A donor with three different masses

The masses along x, y and z are 1, 5/3 and 10. In effective atomic units H = ½p_x² + 0.3p_y² + 0.05p_z² − 1/r. Enclose E, the lowest level with odd parity under x → −x, odd parity under y → −y and odd parity under z → −z, in the 3D continuum.

Bounds are rounded outwards (lower ones down, upper ones up). Gaps and percentages come from the printed numbers.

Lowering every inverse mass to 0.1 leaves a Coulomb level with n = 4, so E ≥ −1/(2·0.1·4²) ≥ −0.31250. The kinetic energy contains 0.05(p_x² + p_y² + p_z²), 0.25(p_x² + p_y²) and 0.2p_x². Each can take part of the charge, as a Coulomb problem in 3, 2 and 1 dimensions with n ≥ 4, 5/2 and 1. Shares in the ratio 1.6 : 3.125 : 0.4 give E ≥ −1/10.25 ≥ −0.09757. From above, the trial function r³ e^(−λr) with nℓ, abs(m) = 4f, 2 has ⟨H⟩ = (17/60)λ² − 0.25λ, and λ = 0.44 gives E ≤ −0.05514.

To prove E ≥ ε, show that H − ε has no negative eigenvalue. For a share t of the kinetic energy, write H − ε = [t(p² + λ²)/2 − 1/r] + W. The bracket is diagonal in the Sturmians, which are Coulomb functions with the common exponent λ and ⟨1/r⟩ = 1. Its entries are tλn − 1, with n = radial nodes + ℓ + 1, so only the first few are negative. W is a sum of squares ‖Xψ‖². Projecting each Xψ on a few Sturmians can only lower it, and leaves a finite matrix (Bazley–Fox).

Take t = 0.1, λ = 1.45 and ε = −0.10513, so that W = 0.45p_x² + 0.25p_y² + 0.000005. Drop the last term, which is positive. Let c₁ to c₅ be ψ's coefficients on (nℓ, abs(m)) = (4f, 2), (5f, 2), (6f, 2), (6h, 4), (6h, 2). The bracket is nonnegative on all others, and on these it gives
  −0.42c₁² − 0.275c₂² − 0.13c₃² − 0.13c₄² − 0.13c₅².
Projected on n ≤ 5, the term in p_x² adds
  0.8203(c₁ + (5√2/44)c₂ − (1/11)c₃ − (7√15/44)c₄ + (7√5/44)c₅)²
  + 0.4449(c₂ + (√2/3)c₃ + (√30/30)c₄ − (√10/30)c₅)²
  + 0.3263(c₃)²
  + 0.3263(c₄)²
  + 0.3263(c₅)².
The term in p_y² adds
  0.4557(c₁ + (5√2/44)c₂ − (1/11)c₃ + (7√15/44)c₄ + (7√5/44)c₅)²
  + 0.2472(c₂ + (√2/3)c₃ − (√30/30)c₄ − (√10/30)c₅)²
  + 0.1813(c₃)²
  + 0.1813(c₄)²
  + 0.1813(c₅)².
The sum has the diagonal 0.856, 0.450, 0.542, 0.885, 0.547. Eliminating c₅ down to c₁ gives the pivots 0.547, 0.872, 0.531, 0.272, 0.247. With no negative pivots, E ≥ −0.10513.

Now every square is projected on n ≤ N + 1 and ℓ ≤ max ℓ + 1. The upper bound is Rayleigh–Ritz's on n ≤ N, with its own λ, and both are checked in interval arithmetic.
N | max ℓ | functions | λ | t | lower | upper | gap/binding | seconds, given λ
4 | 3 | 1 | 1.5 | 0.096 | −0.109 | −0.055 | 0.81 | 0.02
5 | 4 | 2 | 1.3 | 0.099 | −0.087 | −0.055 | 0.48 | 0.03
6 | 5 | 5 | 1.2 | 0.099 | −0.079 | −0.0630 | 0.24 | 0.03
8 | 7 | 14 | 1 | 0.099 | −0.0693 | −0.0652 | 0.062 | 0.02
10 | 9 | 30 | 1 | 0.099 | −0.06681 | −0.06610 | 0.011 | 0.03
13 | 12 | 70 | 1 | 0.099 | −0.066387 | −0.066289 | 0.0015 | 0.04
17 | 13 | 154 | 1.2 | 0.092 | −0.0663517 | −0.066333 | 2.8e-4 | 0.07
23 | 15 | 336 | 1.2 | 0.092 | −0.0663453 | −0.0663419 | 5.1e-5 | 0.2
31 | 18 | 672 | 1 | 0.099 | −0.06634425 | −0.06634359 | 9.9e-6 | 0.8
λ and t are only roughly tuned in each row, so a row can do worse than an earlier bound. The binding energy obeys 0.06634359 ≤ −E ≤ 0.06634425, and relative gaps use its lower end. The earlier lower bounds fall short of the best upper one by 371% (heaviest mass), 47% (split charge) and 58% (the worked projection).

At N = 17 and ε = −0.0663517, W = 0.454p_x² + 0.254p_y² + 0.004p_z² + 0.0001117. Without the term in p_x², the bound is −0.151; without p_y², the bound is −0.115; without p_z², the bound is −0.06731.

Keeping only the lowest angular momenta, at N = 17 and the same λ, with t searched afresh:
max ℓ | its weight in ψ at N = 31 (uncertified) | lower | upper
3 | 0.7100 | none found | −0.0551
5 | 0.2265 | −0.0711 | −0.0630
7 | 0.0510 | −0.06733 | −0.06546
9 | 0.0101 | −0.06653 | −0.06612
11 | 0.0019 | −0.066379 | −0.066295

The best Ritz function's moments (uncertified), with the first trial's in brackets, are ⟨1/r⟩ ≈ 0.133 (0.110), ⟨x²⟩ ≈ 42.2 (38.7), ⟨y²⟩ ≈ 30.6 (38.7), ⟨z²⟩ ≈ 10.4 (38.7), ⟨p_x²⟩ ≈ 0.0604 (0.0645), ⟨p_y²⟩ ≈ 0.0821 (0.0645) and ⟨p_z²⟩ ≈ 0.230 (0.0645).

Varying the mass along z:
mass along z | binding at least | at most
3 | 0.051263 | 0.051267
7 | 0.062115 | 0.062119
10 | 0.066343 | 0.066345
14 | 0.070080 | 0.070098

The sector's lowest level of H + gp_z² is concave in g, and its slope is the mean ⟨p_z²⟩. So the chords between lower bounds at ±g and E ≤ −0.06634359 enclose that mean.
g | lower at g | lower at −g | mean ≥ | ≤
0.01 | −0.06421439 | −0.06885734 | 0.212 | 0.252
0.002 | −0.06589174 | −0.06681187 | 0.2259 | 0.2342
0.0002 | −0.06629834 | −0.06639032 | 0.2262 | 0.2337